At which order in the interaction does each density-matrix bound fail? H₂PBH⁻ with its H1–B–P–H2 dihedral at 140°, (8e, 7o)

The model geometry is planar Cs, with these bond lengths in Å: B–P 1.81; B–H1 1.23; P–H2 1.42; P–H3 1.47. Angles: H2–P–B 121°, H3–P–B 142°, H1–B–P 107°. Dihedral: H2–P–B–H1 180°. From there the two halves turn rigidly about B–P, until the dihedral H1–B–P–H2 is 140°. H is the Coulomb Hamiltonian of 8 electrons in the 7 active orbitals of a singlet CASSCF/cc-pVDZ solution, with 8 inner orbitals kept full. The orbitals listed are the canonical Hartree–Fock orbitals of this H. This finite model is defined by its integrals in double precision, and its lower bounds say nothing about the continuum.

Orbitals (main atomic weights):
1: σ(B–P, P–H2); P 3s 28%, P 3p 25%, H2 1s 20%
2: σ(B–P, P–H2); P 3p 46%, H2 1s 32%
3: π(B–P); P 3p 81%, B 2p 15%
4: on B; B 2p 51%, B 2s 28%
5: π*(B–P); B 2p 76%, P 3p 16%
6: σ*(B–P, P–H3); B 2p 37%, H3 1s 17%, P 3p 16%, non-valence 13%
7: σ*(P–H2); H2 1s 40%, P 3p 31%

The determinant Φ with occupations |2222000⟩ lies at −367.0246 hartree. E is H's lowest singlet eigenvalue, in millihartree (mEh) from there, and −E will be called the correlation energy. Now let F be Φ's Fock operator and H(λ) = F + λ(H − F), with integrals again in double precision. E(λ) is its lowest singlet eigenvalue minus ⟨Φ|H(λ)|Φ⟩. How do the lower bounds on E(λ)/λ² depend on λ?

Energy bounds are rounded outwards (lower ones down, upper ones up). The gaps and percentages that follow come from the printed numbers.

⟨H⟩ is linear in the one- and two-electron density matrices (the moments), so its minimum under conditions that every state obeys is a lower bound, here certified in interval arithmetic. The minimizing moments are called the optimum. With annihilators a, occupations n = a†a and their total N, ⟨B†B⟩ ≥ 0 for any linear combination B of monomials aa (D), a†a† (Q) or a†a (G). For aaa (T1) or a†aa (T2), the three-electron terms cancel in ⟨B†B + BB†⟩ ≥ 0. The moments are spin-invariant, and obey the sum rules ⟨X(N − 8)⟩ = ⟨XS_z⟩ = 0 for X = 1 or a†a.

The orbital energies are −460, −312, −103, −43, 381, 485, 661 mEh. As λ → 0, E/λ² tends to the MP2 energy. In it, moving electrons i,j → a,b gives −c(x² + y² − xy)/Δ, with the repulsion integrals x = (i,a|j,b) and y = (i,b|j,a), the rise Δ in orbital energies, and c = 1, 2 or 4 orderings of the indices. The largest terms are:
4,4 → 6,6: (4,6|4,6) = 74, so −74²/1056 = −5.2
3,4 → 5,6: (3,5|4,6) = −37 and (3,6|4,5) = −6, so −4×(37² + 6² − 37×6)/1012 = −4.7
2,2 → 7,7: (2,7|2,7) = 87, so −87²/1946 = −3.9
3,3 → 5,5: (3,5|3,5) = 52, so −52²/968 = −2.8
4,4 → 5,5: (4,5|4,5) = 45, so −45²/848 = −2.4
1,2 → 7,7: (1,7|2,7) = −45, so −2×45²/2094 = −1.9
1,1 → 7,7: (1,7|1,7) = 64, so −64²/2242 = −1.8
From unrounded integrals, all terms add up to −33.42 (uncertified).

Bounds on E/λ², from above by the numerically exact full-CI state Ψ, with each gap as a share of that correlation energy. Pauli caps each spin orbital at one electron, and – was not solved.
λ | weight of Φ | upper | D+Pauli | DQ | DG | DQG | DQG+T1 | DQG+T1+T2
1/32 | 0.99997 | −33.740 | −42259 (125149%) | −113.3 (236%) | −42.23 (25%) | −37.96 (13%) | −35.021 (3.8%) | –
1/16 | 0.99989 | −34.072 | −21587 (63257%) | −113.6 (233%) | −42.71 (25%) | −38.33 (12%) | −35.359 (3.8%) | –
1/8 | 0.9996 | −34.7667 | −11249 (32256%) | −114.4 (229%) | −43.71 (26%) | −39.13 (13%) | −36.068 (3.7%) | −34.7674 (0.0020%)
1/4 | 0.9980 | −36.2871 | −6054 (16584%) | −116.8 (222%) | −45.96 (27%) | −40.91 (13%) | −37.640 (3.7%) | −36.2906 (0.0096%)
1/2 | 0.9901 | −40.0021 | −3404 (8410%) | −128.4 (221%) | −51.67 (29%) | −45.38 (13%) | −41.564 (3.9%) | −40.0251 (0.057%)
1 | 0.921 | −52.462 | −2045 (3798%) | −216.1 (312%) | −72.25 (38%) | −61.36 (17%) | −55.47 (5.7%) | −52.724 (0.50%)
2 | 0.031 | −148.59 | −1388 (834%) | −597 (302%) | −191.2 (29%) | −168.03 (13%) | −158.18 (6.5%) | −151.91 (2.2%)
−1/2 | 0.9949 | −29.2506 | −4829 (16409%) | −114.9 (293%) | −36.18 (24%) | −33.12 (13%) | −30.618 (4.7%) | −29.2600 (0.032%)
−1 | 0.983 | −26.3776 | −2721 (10216%) | −125.8 (377%) | −32.80 (24%) | −30.41 (15%) | −27.964 (6.0%) | −26.4201 (0.16%)
seconds at λ = 1 | – | – | 0.1 | 0.1 | 0.2 | 0.2 | 0.6 | 4.5

If a gap in E goes as λᵖ, then doubling λ multiplies the gap in E/λ² by 2ᵖ⁻².
conditions | λ | p
D+Pauli | 1/32 to 1/16 | 2 + log₂(21552.928/42225.26) = 1.0
DQ | 1/32 to 1/16 | 2 + log₂(79.528/79.56) = 2.0
DG | 1/32 to 1/16 | 2 + log₂(8.638/8.49) = 2.0
DQG | 1/32 to 1/16 | 2 + log₂(4.258/4.22) = 2.0
DQG+T1 | 1/32 to 1/16 | 2 + log₂(1.287/1.281) = 2.0
DQG+T1+T2 | 1/4 to 1/2 | 2 + log₂(0.0230/0.0035) = 4.7
To judge by these couplings: D+Pauli fails already at first order; DQ, DG, DQG and DQG+T1 get the second-order (MP2) term wrong; DQG+T1+T2 has an error that falls much faster than λ².

An eigenvalue is the least value of a condition's mean square over B with coefficients of norm 1. These are uncertified, like the moments below (– if above −10⁻⁵).
λ | 1/8 | 1/4 | 1/2 | 1 | 2 | −1/2 | −1
G at the DQ optimum | −0.0063 | −0.026 | −0.12 | −0.86 | −2.0 | −0.091 | −0.34
T1 at the DQG optimum | −0.00004 | −0.00019 | −0.0010 | −0.0082 | −0.11 | −0.00056 | −0.0020
T2 at the DQG optimum | −0.00007 | −0.00033 | −0.0016 | −0.012 | −0.18 | −0.00084 | −0.0030

At λ = 1/4, the DQ optimum violates G, for example on orbitals 5 [π*(B–P)] and 6 [σ*(B–P, P–H3)]. Take B₁ = a†₆↓a₅↓ and B₂ = a†₅↑a₆↑.
rounded mean of | Ψ | DQ
B₁†B₁ = n₅↓(1−n₆↓) = n₅↓ − n₅↓n₆↓ | 0.0007 | −0.0002
B₂†B₂ = (1−n₅↑)n₆↑ = n₆↑ − n₅↑n₆↑ | 0.0007 | −0.0006
B₁†B₂ = a†₅↓a₆↓a†₅↑a₆↑ = a†₅↑a†₅↓a₆↓a₆↑ | 0.0004 | 0.0016
The last column's −0.0006 for B₂ is already impossible, and the cross term makes it worse. For B = B₁ − B₂, ⟨B†B⟩ = −0.0002 − 0.0006 − 2×0.0016 = −0.0040, against 0.0006 in Ψ.

At λ = 1/4, the DQG optimum violates T1, for example on orbitals 4 [on B], 5 [π*(B–P)], 6 [σ*(B–P, P–H3)] and 7 [σ*(P–H2)]. Take B₁ = a₇↑a₅↑a₄↑ and B₂ = a₆↑a₅↑a₄↑ (braces are anticommutators).
rounded mean of | Ψ | DQG
{B₁†, B₁} = n₄↑n₅↑n₇↑ + (1−n₄↑)(1−n₅↑)(1−n₇↑) = 1 − n₄↑ − n₅↑ − n₇↑ + n₄↑n₅↑ + n₄↑n₇↑ + n₅↑n₇↑ | 0.00051 | 0.00055
{B₂†, B₂} = n₄↑n₅↑n₆↑ + (1−n₄↑)(1−n₅↑)(1−n₆↑) | 0.00004 | 0.00000
{B₁†, B₂} = [n₄↑n₅↑ − (1−n₄↑)(1−n₅↑)]a†₇↑a₆↑ = −(1 − n₄↑ − n₅↑)a†₇↑a₆↑ | −0.00010 | −0.00016
In the last column B₂ has a mean square of about zero, which by Cauchy–Schwarz leaves no room for such a cross term. For B = B₁ + 3B₂, ⟨B†B + BB†⟩ = 0.00055 + 9×0.00000 − 6×0.00016 = −0.00041, against 0.00027 in Ψ.

At λ = 1/4, the DQG optimum violates T2, for example on orbitals 4 [on B], 6 [σ*(B–P, P–H3)] and 7 [σ*(P–H2)]. Take B₁ = a†₇↓a₆↑a₄↑ and B₂ = a†₇↓a₇↑a₄↑.
rounded mean of | Ψ | DQG
{B₁†, B₁} = n₄↑n₆↑(1−n₇↓) + (1−n₄↑)(1−n₆↑)n₇↓ = n₇↓ + n₄↑n₆↑ − n₄↑n₇↓ − n₆↑n₇↓ | 0.00018 | 0.00014
{B₂†, B₂} = n₄↑n₇↑(1−n₇↓) + (1−n₄↑)(1−n₇↑)n₇↓ | 0.00008 | 0.00003
{B₁†, B₂} = [n₄↑(1−n₇↓) − (1−n₄↑)n₇↓]a†₆↑a₇↑ = (n₄↑ − n₇↓)a†₆↑a₇↑ | −0.00007 | −0.00014
In the last column the cross term's size exceeds the Cauchy–Schwarz limit √(0.00014×0.00003) = 0.00006. For B = B₁ + B₂, ⟨B†B + BB†⟩ = 0.00014 + 0.00003 − 2×0.00014 = −0.00011, against 0.00012 in Ψ.

At λ = 2, the DQ optimum violates G, for example on orbitals 1 [σ(B–P, P–H2)], 5 [π*(B–P)] and 7 [σ*(P–H2)]. Take B₁ = a†₅↑a₇↓ and B₂ = a†₅↑a₁↓.
rounded mean of | Ψ | DQ
B₁†B₁ = (1−n₅↑)n₇↓ = n₇↓ − n₅↑n₇↓ | 0.125 | −0.068
B₂†B₂ = n₁↓(1−n₅↑) = n₁↓ − n₁↓n₅↑ | 0.377 | −0.072
B₁†B₂ = (1 − n₅↑)a†₇↓a₁↓ | −0.063 | 0.507
The last column's −0.072 for B₂ is already impossible, and the cross term makes it worse. For B = B₁ − B₂, ⟨B†B⟩ = −0.068 − 0.072 − 2×0.507 = −1.154, against 0.628 in Ψ.

At λ = −1, the DG optimum violates Q, for example on orbitals 3 [π(B–P)], 4 [on B], 5 [π*(B–P)] and 6 [σ*(B–P, P–H3)]. Take B₁ = a†₆↑a†₆↓, B₂ = a†₅↑a†₅↓, B₃ = a†₄↑a†₄↓ and B₄ = a†₃↑a†₃↓.
rounded mean of | Ψ | DG
B₁†B₁ = (1−n₆↑)(1−n₆↓) = 1 − n₆↑ − n₆↓ + n₆↑n₆↓ | 0.9905 | 0.9895
B₂†B₂ = (1−n₅↑)(1−n₅↓) = 1 − n₅↑ − n₅↓ + n₅↑n₅↓ | 0.9900 | 0.9888
B₃†B₃ = (1−n₄↑)(1−n₄↓) = 1 − n₄↑ − n₄↓ + n₄↑n₄↓ | 0.0044 | 0.0050
B₄†B₄ = (1−n₃↑)(1−n₃↓) = 1 − n₃↑ − n₃↓ + n₃↑n₃↓ | 0.0031 | 0.0032
B₁†B₂ = a₆↓a₆↑a†₅↑a†₅↓ = a†₅↑a†₅↓a₆↓a₆↑ | 0.0026 | 0.0033
B₁†B₃ = a₆↓a₆↑a†₄↑a†₄↓ = a†₄↑a†₄↓a₆↓a₆↑ | 0.0536 | 0.0592
B₁†B₄ = a₆↓a₆↑a†₃↑a†₃↓ = a†₃↑a†₃↓a₆↓a₆↑ | 0.0147 | 0.0194
B₂†B₃ = a₅↓a₅↑a†₄↑a†₄↓ = a†₄↑a†₄↓a₅↓a₅↑ | 0.0326 | 0.0365
B₂†B₄ = a₅↓a₅↑a†₃↑a†₃↓ = a†₃↑a†₃↓a₅↓a₅↑ | 0.0491 | 0.0537
B₃†B₄ = a₄↓a₄↑a†₃↑a†₃↓ = a†₃↑a†₃↓a₄↓a₄↑ | 0.0024 | 0.0001
For B = B₁ + B₂ − 9B₃ − 9B₄, the last column gives ⟨B†B⟩ = 0.9895 + 0.9888 + 81×0.0050 + 81×0.0032 + 2×0.0033 − 18×0.0592 − 18×0.0194 − 18×0.0365 − 18×0.0537 + 162×0.0001 = −0.3731, against 0.2820 in Ψ.

The DQ gap is 8.3 times the DG gap with repulsion (λ = 1), and 15 times it with attraction (λ = −1).